An off-centre donor in a flat parabolic dot

The confinement has ω_x = 1 and ω_y = 1. In effective atomic units and without spin, H = ½p² + ½(x − 3)² + ½y² − 1/r. Enclose E, the lowest level with odd parity under y → −y, in the 2D continuum.

Bounds, including intermediate ones, are rounded outwards (lower ones down, upper ones up). Gaps and percentages come from the printed numbers.

Expanded, H = H₀ − 1/r with H₀ = ½p² + ½r² − 3x + 4.5. Its normal modes have Ω = 1 along x; Ω = 1 along y, with one quantum of 1 for the odd parity. So its spectrum in the sector starts at E₀ = 2.

Dropping the harmonic terms leaves the Coulomb level n = 3/2, so E ≥ −2/9. Giving 0.205p² to the attraction puts its level n = 3/2 at −(2/9)/0.41. Then H₀ − 0.205p² starts at 2·√0.59 ≥ 1.5362. Together, E ≥ 0.9941. From above, the trial function r e^(−λr) with n, abs(m) = 3/2, 1 has ⟨H⟩ = 0.5λ² − (2/3)λ + 4.5 + 2.5/λ², and λ = 1.7 gives E ≤ 5.6768.

To prove E ≥ ε, show that H − ε has no negative eigenvalue. For a share t of the kinetic energy, write H − ε = [t(p² + λ²)/2 − 1/r] + W. The bracket is diagonal in the Sturmians, which are Coulomb functions with the common exponent λ and ⟨1/r⟩ = 1. Its entries are tλn − 1, with n = radial nodes + |m| + ½, so only the first few are negative. If W ≥ 0, then W ≥ WP(PWP)⁻¹PW for any projector P (Aronszajn), and with P on a few Sturmians that leaves a finite matrix. For one function φ, with w = ⟨s, Wφ⟩ on each Sturmian s, the determinant changes sign, so that one negative eigenvalue is lifted, if ⟨φ, Wφ⟩ + Σw²/(tλn − 1) < 0. Sturmians left out of a table have w = 0.

Take t = 0.2, λ = 2.2 and ε = 1.3. Then H₀ − 0.1p² starts at 2·√0.8 ≥ 1.7888. That is at least ε + tλ²/2 = 1.784, so W ≥ 0. For the single Sturmian φ with n, abs(m) = 3/2, 1,
  Wφ = [2.64/r + 0.78 + ½r² − 3x]φ.
The table has each operator's element between s and φ at λ = 1. By scaling, w is their sum with the weights 0.78/2.2 ≈ 0.35455, 0.5/2.2³ ≈ 0.046957 and −3/2.2² ≈ −0.61983, plus 2.64 for s = φ.
s (n, abs(m)) | overlap | r² | x | w | tλn − 1 | w²/(tλn − 1)
3/2, 1 | 3/2 | 15/2 | 0 | 3.524 | −0.34 | −36.53
5/2, 1 | −√3/2 | −15√3/2 | 0 | −0.9170 | 0.1 | 8.409
5/2, 2 | 0 | 0 | 5√3/4 | −1.342 | 0.1 | 18.01
7/2, 1 | 0 | 15√6/4 | 0 | 0.4313 | 0.54 | 0.3445
7/2, 2 | 0 | 0 | −√15/4 | 0.6001 | 0.54 | 0.6669
9/2, 1 | 0 | −3√10/4 | 0 | −0.1114 | 0.98 | 0.013
The last column and ⟨φ, Wφ⟩ = 3.524 add up to −5.6 < 0. That lifts the bracket's only negative entry, so E ≥ 1.3.

Now P takes all Sturmians with n ≤ N. The upper bound is Rayleigh–Ritz's in the same shells, with its own λ, and both are checked in interval arithmetic.
N | functions | λ | t | lower | upper | gap/binding | seconds, given λ
3/2 | 1 | 2.1 | 0.21 | 1.31 | 5.7 | 13 | 0.01
5/2 | 3 | 2.1 | 0.152 | 1.50 | 4.0 | 7.6 | 0.02
7/2 | 6 | 2.2 | 0.12 | 1.58 | 3.0 | 4.3 | 0.01
11/2 | 15 | 2.2 | 0.101 | 1.651 | 2.03 | 1.1 | 0.02
15/2 | 28 | 2.5 | 0.0803 | 1.6670 | 1.752 | 0.26 | 0.02
21/2 | 55 | 3 | 0.05983 | 1.66997 | 1.6754 | 0.016 | 0.04
29/2 | 105 | 3 | 0.05979 | 1.670233 | 1.670331 | 3.0e-4 | 0.1
41/2 | 210 | 3 | 0.05978 | 1.6702414 | 1.67024743 | 1.8e-5 | 0.3
57/2 | 406 | 5 | 0.024 | 1.67024735676 | 1.67024735698 | 6.7e-10 | 0.4
The binding energy obeys 0.32975264302 ≤ E₀ − E ≤ 0.32975264324, and relative gaps use its lower end. The earlier lower bounds fall short of the best upper one by 574% (free atom), 205% (shared kinetic energy) and 112% (one-function projection). For a host like ZnO (mass 0.27, permittivity 8) the energy unit is 115 meV, so this level lies about 37.9 meV below E₀.

Keeping only the lowest angular momenta, at N = 41/2 and the same λ, with t searched afresh:
max abs(m) | its weight in ψ at N = 57/2 (uncertified) | lower | upper
1 | 0.0831 | 1.22 | 5.6
2 | 0.2227 | 1.45 | 3.9
3 | 0.2686 | 1.56 | 2.8
4 | 0.2113 | 1.624 | 2.23
5 | 0.1237 | 1.655 | 1.93

The best Ritz function's moments (uncertified), with the first trial's in brackets, are ⟨1/r⟩ ≈ 0.336 (1.13), ⟨x²⟩ ≈ 8.87 (0.433), ⟨y²⟩ ≈ 1.47 (1.30) and ⟨x⟩ ≈ 2.89 (0).

Varying the offset, which leaves E₀ the same:
offset | binding at least | at most
0.3 | 0.94307 | 0.94314
1.8 | 0.54207 | 0.54209
3 | 0.32975 | 0.32976
3.9 | 0.25422 | 0.25423

The sector's lowest level of H + gx is concave in g, and its slope is the mean ⟨x⟩. So the chords between lower bounds at ±g and E ≤ 1.67024735698 enclose that mean.
g | lower at g | lower at −g | mean ≥ | ≤
0.9 | 3.82557215757 | −1.35922053330 | 2.39 | 3.37
0.09 | 1.92605939135 | 1.40573990266 | 2.842 | 2.939
0.009 | 1.69622074934 | 1.64418701502 | 2.8859 | 2.8956